A biaxial molecular magnet of spin 6 in a field along its medium axis: bounds from sums of squares

A giant spin has the anisotropy D S_z² + E′(S_x² − S_y²), with D = −1 and E′ = −0.2, so that z is its easy axis and y its hard one. The Zeeman field is (6, 0, 0). On the 13 states of S = 6, with [S_x, S_y] = iS_z,
H = −0.2 S_x² + 0.2 S_y² − S_z² − 6 S_x.
Bound the lowest eigenvalue E.

Bounds are rounded outwards (lower ones down, upper ones up). Gaps and percentages come from the printed numbers, unless stated otherwise.

A coherent state along the unit vector n has ⟨S_x²⟩ = 33 n_x² + 3, so ⟨H⟩ = −6.6 n_x² + 6.6 n_y² − 33 n_z² − 36 n_x − 3. At n = (0.68, 0, √0.5376), E ≤ −48.27. At the unrounded minimum the curvatures of ⟨H⟩/S are 4.709 and 13.20, so harmonic fluctuations would lower its −48.273 by (√13.20 − √4.709)²/4, to −48.808 (uncertified). With m the projection on the unrounded best n, the states m = 5 and 4 lie 8.95 and 17.0 above m = 6, and |⟨6|H|4⟩| ≈ 3.14. Mixing m ≥ 4 gives E ≤ −48.843, m ≥ 2 gives E ≤ −48.982 and m ≥ −2 gives E ≤ −49.191.

Berezin–Lieb. H is an integral over coherent-state projectors, which resolve the identity, of a function found by S_x → 7 n_x and S_x² → 7·7.5 n_x² − 3.5. So E is at least that function's minimum on the sphere. The function is −10.5 n_x² + 10.5 n_y² − 52.5 n_z² − 42 n_x + 3.5. Adding 52.5 (n² − 1) and completing squares, E ≥ 3.5 − 52.5 − 21²/42 ≥ −59.50.

Real squares. Adding 1 times the Casimir S_x² + S_y² + S_z² = 42 gives H + 42 = 0.8 S_x² + 1.2 S_y² − 6 S_x. Completing each square, E ≥ −42 − 3²/0.8 ≥ −53.25. Equality would need the sharp values S_x = 3.75 and S_y = 0, against ΔS_y ΔS_z ≥ |⟨S_x⟩|/2 = 1.875.

Complex squares are positive too, and bring in the commutators:
A = 0.806 S_x − 2.96, A†A = 0.649636 S_x² − 4.77152 S_x + 8.7616,
B = 0.006 S_z − 0.08 iS_y, B†B = 0.0064 S_y² + 0.000036 S_z² − 0.00048 S_x.
With 1.006 times the Casimir,
H + 42.252 = 0.806 S_x² + 1.206 S_y² + 0.006 S_z² − 6 S_x = A†A/0.806 + B†B/0.006 + r S_y² − 2.96²/0.806,
where r = 1.206 − 0.08²/0.006 ≈ 0.14 > 0. So E ≥ −42.252 − 2.96²/0.806 ≥ −53.13.

Diagonalization gives E ≤ −49.54841, which is about 1.28 below the best coherent state's −48.273. Gaps are shares of that 1.28. The ground state's unrounded moments give ⟨A†A/0.806⟩ ≈ 2.8, ⟨B†B/0.006⟩ ≈ 0.62 and ⟨r S_y²⟩ ≈ 0.12. The harmonic estimate is too high by 58%. The best sums of squares of polynomials of degree d in the spin give these bounds, beside the (uncertified) moments of their dual solutions. Each row has its own certificate, which isn't printed, so d = 1 can beat the rounded squares above.
d | operators | E ≥ | gap | ⟨S_x²⟩ | ⟨S_y²⟩ | ⟨S_z²⟩ | ⟨S_x⟩ | time
1 | 4 | −53.10272 | 278% | 13.53 | 0.12 | 28.35 | 3.68 | 10 ms
2 | 9 | −49.59229 | 3.4% | 24.05 | 0.85 | 17.10 | 4.64 | 40 ms
3 | 16 | −49.54877 | 0.028% | 24.47 | 0.84 | 16.69 | 4.69 | 0.2 s
4 | 25 | −49.54842 | 0.00078% | 24.48 | 0.84 | 16.68 | 4.69 | 0.4 s
exact | – | −49.54842 | – | 24.48 | 0.84 | 16.68 | 4.69 | –

For other spins, with the linear terms multiplied by S/6, the energy, that scale and each method's gap are below. The row S = 6 uses the figures above, and the others unrounded ones.
S | E ≤ | scale | Berezin–Lieb | real squares | d = 1 | d = 2
3 | −13.20 | 0.834 | 634% | 192% | 178% | 0.17%
6 | −49.54 | 1.28 | 777% | 289% | 278% | 3.4%
12 | −192.33 | 1.38 | 1447% | 627% | 615% | 24%
24 | −761.93 | 2.10 | 1879% | 859% | 850% | 22%